Density-matrix bounds for HSNCO as it twists about N–S, (6e, 6o)

The model geometry is planar Cs, with these bond lengths in Å: C–O 1.17; C–N 1.21; N–S 1.67; S–H 1.35. Angles: O–C–N 180°, S–N–C 142°, H–S–N 95°. Dihedral: H–S–N–C 180°. From there the two halves turn rigidly about N–S, until the dihedral C–N–S–H is θ = 0°, 30°, 60°, 90°, 120°, 150° and 180°. At each point H is the Coulomb Hamiltonian of 6 electrons in the 6 natural orbitals of a singlet CASSCF/cc-pVDZ solution, with 16 inner orbitals kept full. This finite model is defined by its integrals in double precision, and its lower bounds say nothing about the continuum.

Orbitals at 180° (main atomic weights):
1: σ(N–S); N 2p 38%, S 3p 36%
2: mixed; N 2p 72%, C 2p 11%
3: mixed π; N 2p 72%, C 2p 17%
4: π*(C–O, C–N); C 2p 48%, N 2p 24%, non-valence 16%
5: in-plane π*(C–O, C–N); C 2p 43%, N 2p 17%, non-valence 24%
6: σ*(N–S); S 3p 48%, N 2p 25%

E(θ) is H's lowest singlet eigenvalue, in millihartree (mEh) from −565.274 hartree. The correlation energy will mean its depth below the restricted Hartree–Fock solution of H that is reached from Φ, the closed-shell determinant of these orbitals with most weight in that state. How do the lower bounds hold up along this path, and do MP2 or coupled cluster fall below them?

Energy bounds are rounded outwards (lower ones down, upper ones up), and MP2, CCSD and CCSD(T) energies towards E. The bounds' gaps, and the percentages that follow, come from the printed numbers.

⟨H⟩ is linear in the one- and two-electron density matrices (the moments), so its minimum under conditions that every state obeys is a lower bound, here certified in interval arithmetic. The minimizing moments are called the optimum. With annihilators a, occupations n = a†a and their total N, ⟨B†B⟩ ≥ 0 for any linear combination B of monomials aa (D), a†a† (Q) or a†a (G). For aaa (T1) or a†aa (T2), the three-electron terms cancel in ⟨B†B + BB†⟩ ≥ 0. The moments are spin-invariant, and obey the sum rules ⟨X(N − 6)⟩ = ⟨XS_z⟩ = 0 for X = 1 or a†a.

Full CI gives the trial state Ψ, which is numerically exact, so the gaps below are the lower bounds' own slack.
θ | natural occupations | weight of Φ | correlation energy | E ≤
0° | 1.98 1.97 1.96 0.04 0.03 0.02 | 0.95 | 88.8 | −85.744
30° | 1.98 1.97 1.96 0.04 0.03 0.02 | 0.95 | 88.8 | −85.813
60° | 1.98 1.97 1.96 0.04 0.03 0.02 | 0.96 | 88.7 | −86.080
90° | 1.98 1.97 1.96 0.04 0.03 0.02 | 0.96 | 88.6 | −86.637
120° | 1.98 1.97 1.96 0.04 0.03 0.02 | 0.96 | 88.5 | −87.456
150° | 1.98 1.97 1.96 0.04 0.03 0.02 | 0.96 | 88.4 | −88.258
180° | 1.98 1.97 1.96 0.04 0.03 0.02 | 0.96 | 88.4 | −88.600

Lower bounds, with each gap as a share of the correlation energy:
θ | DQ | DQG | DQG+T1 | DQG+T1+T2
0° | −490 (455%) | −90.38 (5.2%) | −87.553 (2.0%) | −86.106 (0.41%)
30° | −491 (456%) | −90.46 (5.2%) | −87.629 (2.0%) | −86.175 (0.41%)
60° | −491 (457%) | −90.74 (5.3%) | −87.904 (2.1%) | −86.441 (0.41%)
90° | −491 (456%) | −91.29 (5.3%) | −88.460 (2.1%) | −86.997 (0.41%)
120° | −491 (456%) | −92.10 (5.2%) | −89.270 (2.0%) | −87.815 (0.41%)
150° | −492 (457%) | −92.90 (5.3%) | −90.060 (2.0%) | −88.617 (0.41%)
180° | −492 (456%) | −93.25 (5.3%) | −90.396 (2.0%) | −88.959 (0.41%)
mean seconds | 0.04 | 0.1 | 0.2 | 1.2

Next is the DQG optimum, uncertified. An eigenvalue is the least value of a condition's mean square over B with coefficients of norm 1 (– if above −10⁻⁵).
θ | DQG gap | largest difference from Ψ's occupations | T1 eigenvalue | T2 eigenvalue | gap closed by T1
0° | 4.636 | 0.0042 | −0.0061 | −0.0081 | 61%
30° | 4.647 | 0.0040 | −0.0061 | −0.0082 | 61%
60° | 4.66 | 0.0036 | −0.0061 | −0.0082 | 61%
90° | 4.653 | 0.0039 | −0.0060 | −0.0082 | 61%
120° | 4.644 | 0.0036 | −0.0060 | −0.0082 | 61%
150° | 4.642 | 0.0040 | −0.0061 | −0.0082 | 61%
180° | 4.65 | 0.0041 | −0.0061 | −0.0082 | 61%

At 0°, Ψ has the leading weights |222000⟩ 0.955, |211110⟩ 0.012, |220200⟩ 0.0093 (digits are occupations of that point's natural orbitals, in order). The DQG optimum violates T1, for example on orbitals 1 [σ(N–S)], 2 [mixed], 5 [in-plane π*(C–O, C–N)] and 6 [σ*(N–S)]. Take B₁ = a₆↑a₅↑a₁↓ and B₂ = a₅↓a₅↑a₂↑ (braces are anticommutators).
rounded mean of | Ψ | DQG
{B₁†, B₁} = n₁↓n₅↑n₆↑ + (1−n₁↓)(1−n₅↑)(1−n₆↑) = 1 − n₁↓ − n₅↑ − n₆↑ + n₁↓n₅↑ + n₁↓n₆↑ + n₅↑n₆↑ | 0.0033 | 0.0022
{B₂†, B₂} = n₂↑n₅↑n₅↓ + (1−n₂↑)(1−n₅↑)(1−n₅↓) | 0.0007 | −0.0002
{B₁†, B₂} = [n₅↑ + (1−n₅↑)]a†₁↓a†₆↑a₅↓a₂↑ = a†₁↓a†₆↑a₅↓a₂↑ | 0.0005 | 0.0034
The last column's −0.0002 for B₂ is already impossible, and the cross term makes it worse. For B = B₁ − B₂, ⟨B†B + BB†⟩ = 0.0022 − 0.0002 − 2×0.0034 = −0.0048, against 0.0030 in Ψ. Alone, this 2×2 block, the better of two tried, gives E ≥ −90.15, closing 5.0% of the gap.

At 60°, where the DQG gap is largest in mEh, Ψ has the leading weights |222000⟩ 0.955, |211110⟩ 0.011, |220200⟩ 0.0085. The DQG optimum violates T2, for example on orbitals 1 [σ(N–S)], 2 [mixed], 5 [π*(C–O, C–N)] and 6 [σ*(N–S)]. Take B₁ = a†₁↓a₂↑a₁↑ and B₂ = a†₅↓a₆↑a₁↑.
rounded mean of | Ψ | DQG
{B₁†, B₁} = n₁↑(1−n₁↓)n₂↑ + (1−n₁↑)n₁↓(1−n₂↑) = n₁↓ − n₁↑n₁↓ + n₁↑n₂↑ − n₁↓n₂↑ | 0.0033 | 0.0023
{B₂†, B₂} = n₁↑(1−n₅↓)n₆↑ + (1−n₁↑)n₅↓(1−n₆↑) | 0.0007 | −0.0001
{B₁†, B₂} = [n₁↑ + (1−n₁↑)]a†₂↑a†₅↓a₆↑a₁↓ = a†₂↑a†₅↓a₆↑a₁↓ | 0.0005 | 0.0029
The last column's −0.0001 for B₂ is already impossible, and the cross term makes it worse. For B = B₁ − B₂, ⟨B†B + BB†⟩ = 0.0023 − 0.0001 − 2×0.0029 = −0.0036, against 0.0030 in Ψ. Alone, this 2×2 block gives E ≥ −90.60, closing 3.0% of the gap.

That optimum also violates T1, for example on orbitals 1 [σ(N–S)], 2 [mixed], 5 [π*(C–O, C–N)] and 6 [σ*(N–S)]. Take B₁ = a₆↓a₂↑a₁↑ and B₂ = a₅↑a₂↓a₂↑.
rounded mean of | Ψ | DQG
{B₁†, B₁} = n₁↑n₂↑n₆↓ + (1−n₁↑)(1−n₂↑)(1−n₆↓) = 1 − n₁↑ − n₂↑ − n₆↓ + n₁↑n₂↑ + n₁↑n₆↓ + n₂↑n₆↓ | 0.0032 | 0.0023
{B₂†, B₂} = n₂↑n₂↓n₅↑ + (1−n₂↑)(1−n₂↓)(1−n₅↑) | 0.0012 | 0.0004
{B₁†, B₂} = −[n₂↑ + (1−n₂↑)]a†₁↑a†₆↓a₅↑a₂↓ = −a†₁↑a†₆↓a₅↑a₂↓ | −0.0005 | −0.0029
In the last column the cross term's size exceeds the Cauchy–Schwarz limit √(0.0023×0.0004) = 0.0010. For B = B₁ + B₂, ⟨B†B + BB†⟩ = 0.0023 + 0.0004 − 2×0.0029 = −0.0031, against 0.0034 in Ψ. Alone, this 2×2 block gives E ≥ −90.67, closing 1.5% of the gap.

At 180°, Ψ has the leading weights |222000⟩ 0.955, |211110⟩ 0.012, |220200⟩ 0.0091. The DQG optimum violates T1, for example on orbitals 1 [σ(N–S)], 2 [mixed], 5 [in-plane π*(C–O, C–N)] and 6 [σ*(N–S)]. Take B₁ = a₆↑a₅↑a₁↓ and B₂ = a₅↓a₅↑a₂↑.
rounded mean of | Ψ | DQG
{B₁†, B₁} = n₁↓n₅↑n₆↑ + (1−n₁↓)(1−n₅↑)(1−n₆↑) = 1 − n₁↓ − n₅↑ − n₆↑ + n₁↓n₅↑ + n₁↓n₆↑ + n₅↑n₆↑ | 0.0033 | 0.0022
{B₂†, B₂} = n₂↑n₅↑n₅↓ + (1−n₂↑)(1−n₅↑)(1−n₅↓) | 0.0007 | −0.0001
{B₁†, B₂} = [n₅↑ + (1−n₅↑)]a†₁↓a†₆↑a₅↓a₂↑ = a†₁↓a†₆↑a₅↓a₂↑ | 0.0005 | 0.0036
The last column's −0.0001 for B₂ is already impossible, and the cross term makes it worse. For B = B₁ − B₂, ⟨B†B + BB†⟩ = 0.0022 − 0.0001 − 2×0.0036 = −0.0051, against 0.0030 in Ψ. Alone, this 2×2 block gives E ≥ −93.00, closing 5.4% of the gap.

That optimum also violates T2, for example on orbitals 1 [σ(N–S)], 2 [mixed], 5 [in-plane π*(C–O, C–N)] and 6 [σ*(N–S)]. Take B₁ = a†₁↓a₅↓a₁↑ and B₂ = a†₂↑a₆↑a₁↑.
rounded mean of | Ψ | DQG
{B₁†, B₁} = n₁↑(1−n₁↓)n₅↓ + (1−n₁↑)n₁↓(1−n₅↓) = n₁↓ − n₁↑n₁↓ + n₁↑n₅↓ − n₁↓n₅↓ | 0.0038 | 0.0020
{B₂†, B₂} = n₁↑(1−n₂↑)n₆↑ + (1−n₁↑)n₂↑(1−n₆↑) | 0.0011 | 0.0000
{B₁†, B₂} = −[n₁↑ + (1−n₁↑)]a†₂↑a†₅↓a₆↑a₁↓ = −a†₂↑a†₅↓a₆↑a₁↓ | −0.0005 | −0.0036
In the last column B₂ has a mean square of about zero, which by Cauchy–Schwarz leaves no room for such a cross term. For B = B₁ + B₂, ⟨B†B + BB†⟩ = 0.0020 + 0.0000 − 2×0.0036 = −0.0052, against 0.0039 in Ψ. Alone, this 2×2 block gives E ≥ −93.00, closing 5.4% of the gap.

MP2, CCSD (iterated from the CISD amplitudes) and CCSD(T) are floating-point values for the same H, on the restricted Hartree–Fock solution that Φ relaxes to.
θ | HOMO–LUMO gap (hartree) | MP2 | CCSD | CCSD(T)
0° | 0.96 | −79.3 | −85.03 | −85.20
30° | 0.96 | −79.4 | −85.10 | −85.27
60° | 0.97 | −79.8 | −85.35 | −85.54
90° | 0.97 | −80.4 | −85.91 | −86.10
120° | 0.97 | −81.2 | −86.74 | −86.92
150° | 0.96 | −81.9 | −87.55 | −87.72
180° | 0.96 | −82.2 | −87.90 | −88.06
All the values shown lie above the upper bounds, and so above E.

One point's lower bound and another's upper bound enclose E(0°) − E(180°), which the trial energies put at 2.856.
conditions | at least | at most | width over that
DQG | −90.38 − (−88.600) = −1.78 | −85.744 − (−93.25) = 7.506 | 325%
DQG+T1 | −87.553 − (−88.600) = 1.047 | −85.744 − (−90.396) = 4.652 | 126%
DQG+T1+T2 | −86.106 − (−88.600) = 2.494 | −85.744 − (−88.959) = 3.215 | 25%
Even the last rung cannot show that 180° is lower than 150°.